Bounds on the strength of the ¹A₁ → ¹B₂ line of 4-nitroaniline

4-Nitroaniline, C₆H₆N₂O₂, has the SMILES Nc1ccc([N+](=O)[O-])cc1, whose order numbers its heavy atoms. It is held planar, with these (y, z) in Å and their images under y → −y: N1 (0, −2.80), C2 (0, −1.43), C3 (1.22, −0.71), C4 (1.22, 0.67), C5 (0, 1.36), N6 (0, 2.82), O7 (1.09, 3.40), H on N1 (−0.86, −3.32). The other hydrogens lie on the outer bisectors, with C–H = 1.09 Å. Ĥ is the Coulomb Hamiltonian of 8 of its 12 valence π electrons (64 electrons in all are frozen) in 8 orbitals: π₃² π₄² π₅² π₆² of Hartree–Fock (RHF) in 6-31G, and the 4 virtual π combinations closest to the STO-3G space. Its rounded integrals define a finite-basis problem, not the continuum one. Energies are in mEh, with totals counted from E(RHF) = −488.991 Eh. The Fock levels are π₃ −479 (39% on N1), π₄ −431 (50% each on O7 and O8), π₅ −374 (26% each on C10 and C3), π₆ −322 (27% on C5), π₇ 101 (31% on N6), π₈ 207 (27% each on C4 and C9), π₉ 235 (30% on C2) and π₁₀ 431 (18% on C2). Percentages are uncertified weights of orbitals on atoms and, below, of vectors in excitations i → a of the RHF determinant (only the largest are listed). The active orbitals are then relaxed to minimize the mean energy of the two states below (CASSCF), and keep their names.

ψ₀ is the lowest of 900 ¹A₁ states and ψ₁ the lowest of 864 ¹B₂ states (in C₂v), ω above it. Bound T = |⟨ψ₁|Σy|ψ₀⟩|, with the sum over electrons, in bohr, and this component's oscillator strength f = ⅔ωT² (ω in Eh), given sharp floors under the next level of each symmetry. The trial pairs φ₀, φ₁ start from the determinant with RHF's occupations and its best combination of single excitations (rank 0/1), and are improved by the Ritz method in their Krylov spaces. Bounds are rounded outwards. Widths are taken from the printed bounds; other table entries, intermediate steps and diagnostics use unrounded values.

As an exception, the bounds on f come from the printed ones on T and ω. The sines s₀ and s₁ and the margin e are rounded up, and the percentage after “at least” down.

ψ₁ is 51% π₆ → π₈, 15% π₅ → π₇ and 12% π₅ → π₉. The second levels, rounded down and proved by untimed Cholesky factorizations, are β = 144 for ¹A₁ (64% π₆ → π₇) and 167 for ¹B₂ (26% π₄ π₆ → π₇²). Filling the highest eigenvalues of y in these orbitals, 2.38, 1.9, 1.53 and 0, with 8 electrons gives ‖Σy‖ ≤ 11.7.

A trial state with mean energy E and spread σ is within an angle tan θ ≤ σ/(β − E) of its target; call the resulting sines s₀ and s₁. Let t = |⟨φ₁|Σy|φ₀⟩|, and let Δ_j = √(‖Σy φ_j‖² − t²) be the size of whatever else the operator makes of φ_j. Splitting each ψ along and across its φ, Cauchy–Schwarz puts T within e = s₁Δ₀ + s₀Δ₁ + s₀s₁‖Σy‖ of t cos θ₀ cos θ₁.

At Krylov 12, tan θ₀ ≤ 0.6473/(144 + 88.793) and tan θ₁ ≤ 3.317/(167 − 103.427), so s₀ = 0.00279 and s₁ = 0.0522. There t = 0.2940, Δ₀ = 2.61 (27% π₅ → π₉ and 26% π₄ → π₇) and Δ₁ = 2.43 (16% π₆ → π₁₀ and 15% π₄ π₆ → π₇ π₈). So e = 0.0522×2.61 + 0.00279×2.43 + 0.00279×0.0522×11.7 ≈ 0.145, and T lies between 0.9986×0.2940 − e and 0.2940 + e, in [0.14, 0.44]. Temple's corrections σ²/(β − E) are 0.00180 and 0.173, which put ω in [192.04, 192.23] about E₁ − E₀ = 192.220.
trial pair | dimensions | ms | t | Δ₀ | Δ₁ | s₀ | s₁ | T | ω | f
rank 0/1 | 1/8 | 0.5 | 0.2330 | 3.31 | 3.23 | no bound, as E > β | – | – | – | –
Krylov 2 | 2/2 | 3 | 0.2056 | 2.75 | 2.56 | 0.461 | 0.959 | [0, 9.2] | [−251, 259] | ≤ 15
Krylov 4 | 4/4 | 6 | 0.2158 | 2.60 | 2.39 | 0.157 | 0.540 | [0, 3.0] | [167, 199] | [0, 1.2]
Krylov 6 | 6/6 | 8 | 0.2405 | 2.61 | 2.42 | 0.0639 | 0.227 | [0, 1.2] | [188.9, 193.4] | [0, 0.19]
Krylov 8 | 8/8 | 10 | 0.2629 | 2.61 | 2.42 | 0.0250 | 0.141 | [0, 0.73] | [191.0, 192.5] | [0, 0.069]
Krylov 12 | 12/12 | 15 | 0.2940 | 2.61 | 2.43 | 0.00279 | 0.0522 | [0.14, 0.44] | [192.04, 192.23] | [0.002, 0.025]
Krylov 16 | 16/16 | 20 | 0.3044 | 2.61 | 2.43 | 0.000312 | 0.00901 | [0.280, 0.329] | [192.197, 192.203] | [0.0100, 0.0139]
Krylov 24 | 24/24 | 27 | 0.3040 | 2.61 | 2.43 | 2.33×10⁻⁶ | 0.000700 | [0.3021, 0.3059] | [192.201, 192.202] | [0.01169, 0.01200]

At Krylov 24, 99.7% of e comes from the upper state's angle alone; the upper state is 64 below its β, and the lower one 233. T's interval, of first order in the errors, is 1.2% of its middle wide, while ω's, of second order, is 0.00052%. This space has no diffuse or outer correlating orbitals, so the real line can lie far from the model's. The starting pair gives f = 0.00823, at least 29% too low.